Two unequal rooms joined by three doors

The hard box 0 < x < 7, 0 < y < 6 has a thin hard wall at x = 5, open for 0 < y < 1, 2 < y < 3 and 4 < y < 5. Bound the lowest levels of the continuum −∇².

Bounds, including those on the lowest level's shift, are rounded outwards (lower ones down, upper ones up). Gaps, percentages and the shift come from the printed numbers.

Without the wall, the first levels are 85π²/1764 = 0.4756 and 193π²/1764 = 1.080. With the doors shut, the first is 61π²/900 = 0.66894. At energy E, the mode sin qy with q = mπ/6 has κ = √(q² − E), and with unit value at the wall and zero at both ends, its slope drops there by D = κ(coth 5κ + coth 2κ).

Weinstein's method lowers the levels by relaxing ψ = 0 on the wall to the single condition ∫gψ dy = 0. Take g = 5 on (1, 1.25), 4 on (1.25, 1.75), 11 on (1.75, 2), 12 on (3, 3.25), 6 on (3.25, 3.75), 10 on (3.75, 4), 7 on (5, 5.25) and 1 on (5.25, 6), so that G = ∫g sin qy dy = [5 cos(q) − cos(5q/4) + 7 cos(7q/4) − 11 cos(2q) + 12 cos(3q) − 6 cos(13q/4) + 4 cos(15q/4) − 10 cos(4q) + 7 cos(5q) − 6 cos(21q/4) − cos(6q)]/q. At E = 0.649:

m | κ | D | G | G²/D ≤
1 | 0.612245i | −7.381 | 13.429 | −24.43
2 | 0.6690 | 1.439 | 0.147 | 0.02
3 | 1.3485 | 2.709 | −0.248 | 0.03
4 | 1.933 | 3.868 | 2.439 | 1.54
5 | 2.491 | 4.982 | −0.011 | 0.01
6 | 3.0365 | 6.073 | −9.240 | 14.06
7 | 3.5756 | 7.151 | 0.145 | 0.01
8 | 4.1106 | 8.221 | 4.178 | 2.13
9 | 4.643 | 9.286 | −0.015 | 0.01
10 | 5.174 | 10.35 | 0.840 | 0.07

The later terms add at most 5.37, for a total of at most −1.18. A negative total means that the constraint removes the one level below E, so λ₁ ≥ 0.649. From above, let ψ solve −∇²ψ = Eψ in each room. Across the doors it is piecewise linear, with 0 at the ends and 1 at 0.5, 6 at 2.5 and 4 at 4.5. Its transform is F = [4 sin(q/2) − 2 sin(q) − 12 sin(2q) + 24 sin(5q/2) − 12 sin(3q) − 8 sin(4q) + 16 sin(9q/2) − 8 sin(5q)]/q². At E = 0.658:

m | κ | D | F | F²D ≤
1 | 0.619552i | −13.912 | 4.4161 | −271.3
2 | 0.6623 | 1.427 | −0.244 | 0.1
3 | 1.3451 | 2.703 | −0.336 | 0.4
4 | 1.931 | 3.864 | −1.974 | 15.1
5 | 2.4892 | 4.979 | −0.134 | 0.1
6 | 3.035 | 6.070 | 4.458 | 120.7
7 | 3.5743 | 7.149 | −0.116 | 0.1
8 | 4.1095 | 8.219 | −1.481 | 18.1
9 | 4.642 | 9.284 | −0.217 | 0.5
10 | 5.173 | 10.35 | −0.136 | 0.2

The later terms add at most 95.2, for a total of at most −20.8. This has the sign of ∫|∇ψ|² − Eψ², so λ₁ ≤ 0.658. With several functions of each kind the sums become matrices, whose negative eigenvalues count the levels. The first row below starts afresh, with a constant g on each piece of wall and a single hat function in each door, and later rows subdivide these, most finely near the wall's tips.

functions g, ψ | λ₁ | λ₂ | λ₃ | λ₄ | λ₁'s gap/shift | time
3, 3 | 0.646 to 0.658 | 1.459 to 1.480 | 1.727 to 1.796 | 2.40 to 2.56 | 71% | 0.1 s
11, 8 | 0.6500 to 0.6544 | 1.471 to 1.476 | 1.753 to 1.781 | 2.456 to 2.513 | 26% | 0.2 s
22, 19 | 0.6514 to 0.6526 | 1.472 to 1.474 | 1.763 to 1.770 | 2.475 to 2.490 | 7.1% | 0.4 s
49, 46 | 0.651950 to 0.652035 | 1.473 to 1.474 | 1.766 to 1.767 | 2.481 to 2.483 | 0.50% | 0.8 s

The shift of λ₁ from the shut room is 0.01690 to 0.01699, and the table divides by the first. That is 8.7% of what removing the wall would give, with 50% of it open.